Effective mass along ∇z from the ground state's density, in a tetragonal lattice with space group P4/mnc

In the infinite continuum, H = −∇² + (∇²√ρ)/√ρ has ground state √ρ, where

ρ = 1 − 0.4 C₁ + 0.4 C₂
C₁ = cos x cos z + cos y cos z
C₂ = sin 2x sin y − sin x sin 2y

The coordinates are the phases of the reciprocal basis vectors, in which ∇² = ∂x² + ∂y² + 1.5∂z². For small k along ∇z the lowest band is φ|k|². Bound φ = m/m*, which is also a mean-field condensate's superfluid fraction at this density.

Bounds are rounded outwards (lower ones down, upper ones up). Percentages come from the printed numbers.

For periodic u, the state √ρ exp(iκ(z + u)) has energy κ²J, where J = ⟨ρ|∇(z + u)|²⟩ is a mean over the cell. The best u is exact to order κ², so φ = min J/1.5. Subdividing the cell proves 0.19 ≤ ρ ≤ 1.81, so φ ≥ 0.19. By Cauchy–Schwarz, any conserved current also gives a lower bound. A uniform one gives φ ≥ 1/⟨1/ρ⟩ ≥ 0.80, and straight streamlines (Leggett) the mean of each line's harmonic mean, φ ≥ 0.90. At fixed z, ρ averages to 1, so no u(z) improves on φ ≤ 1.

Any u has a residual r = ∇·ρ∇(z + u), and correcting it would lower J by exactly ⟨r (−∇·ρ∇)⁻¹ r⟩. Replacing ρ there by its extremes puts the minimum between J − R/0.19 and J − R/1.81, where R = ⟨r (−∇²)⁻¹ r⟩. These five waves are needed, with −∇²f = tf:

wave | t | mean square
f₁ = cos x sin z + cos y sin z | 2.5 | 1/2
f₂ = sin 2z | 6 | 1/2
f₃ = cos x cos y sin 2z | 8 | 1/8
f₄ = cos 2x sin 2z + cos 2y sin 2z | 10 | 1/2
f₅ = sin 3x sin y sin z − sin x sin 3y sin z | 11.5 | 1/4

∇z·∇C₁ = −1.5 f₁ and ∇z·∇C₂ = 0. So u = 0 has r = 0.6 f₁ and R = 0.6²×(1/2)/2.5 ≈ 0.07200, giving 0.747 ≤ φ ≤ 0.974, which gains nothing from below. Next vary u in f₁.

−∇·(C₁∇f₁) = (3/2) f₂ + 4 f₃ + (5/4) f₄
−∇·(C₂∇f₁) = (9/4) f₅

With coefficient c₁, J = 1.5 − 0.6 c₁ + 1.25 c₁². Near its minimum, u = 0.24 f₁ has J ≈ 1.4280 and
r = 0.144 f₂ + 0.384 f₃ + 0.12 f₄ − 0.216 f₅.
Then R ≈ 0.00577 (40% from f₃, 30% from f₂, 18% from f₅ and the rest from f₄), so 0.931 ≤ φ ≤ 0.950. The best u has the symmetry of ∇z·∇ρ, and all such waves up to a cutoff give:

symmetrized waves in u | J/1.5 ≤ | φ ≥ | φ ≤ | width/(1 − φ) | time
1 with t ≤ 2.5 | 0.953 | 0.931 | 0.950 | 36% | 0.8 ms
3 with t ≤ 6.5 | 0.951 | 0.935 | 0.950 | 28% | 1 ms
7 with t ≤ 11 | 0.9486 | 0.9426 | 0.9480 | 10% | 2 ms
16 with t ≤ 21.5 | 0.94731 | 0.94655 | 0.94723 | 1.3% | 1 ms
36 with t ≤ 33.5 | 0.94715 | 0.94701 | 0.94713 | 0.23% | 7 ms
81 with t ≤ 56 | 0.947110 | 0.947097 | 0.947109 | 0.023% | 2 ms
180 with t ≤ 95 | 0.94710662 | 0.94710565 | 0.94710652 | 0.0016% | 8 ms

So 1.05584744 ≤ m*/m ≤ 1.05584842. Second order in ρ − 1 gives 1 − 0.07200/1.5, which is provably too high, by about 9.3% of 1 − φ. Along ∇x, φ lies in [0.9388, 0.9389], so that direction is heavier.

Changing the modulation gives:

ρ | second order | certified φ
1 − 0.2 C₁ + 0.2 C₂ | 0.9880 | [0.9877, 0.9878]
1 + 0.4 C₂ | 1 | 1
1 − 0.4 C₁ | 0.9520 | [0.9479, 0.9480]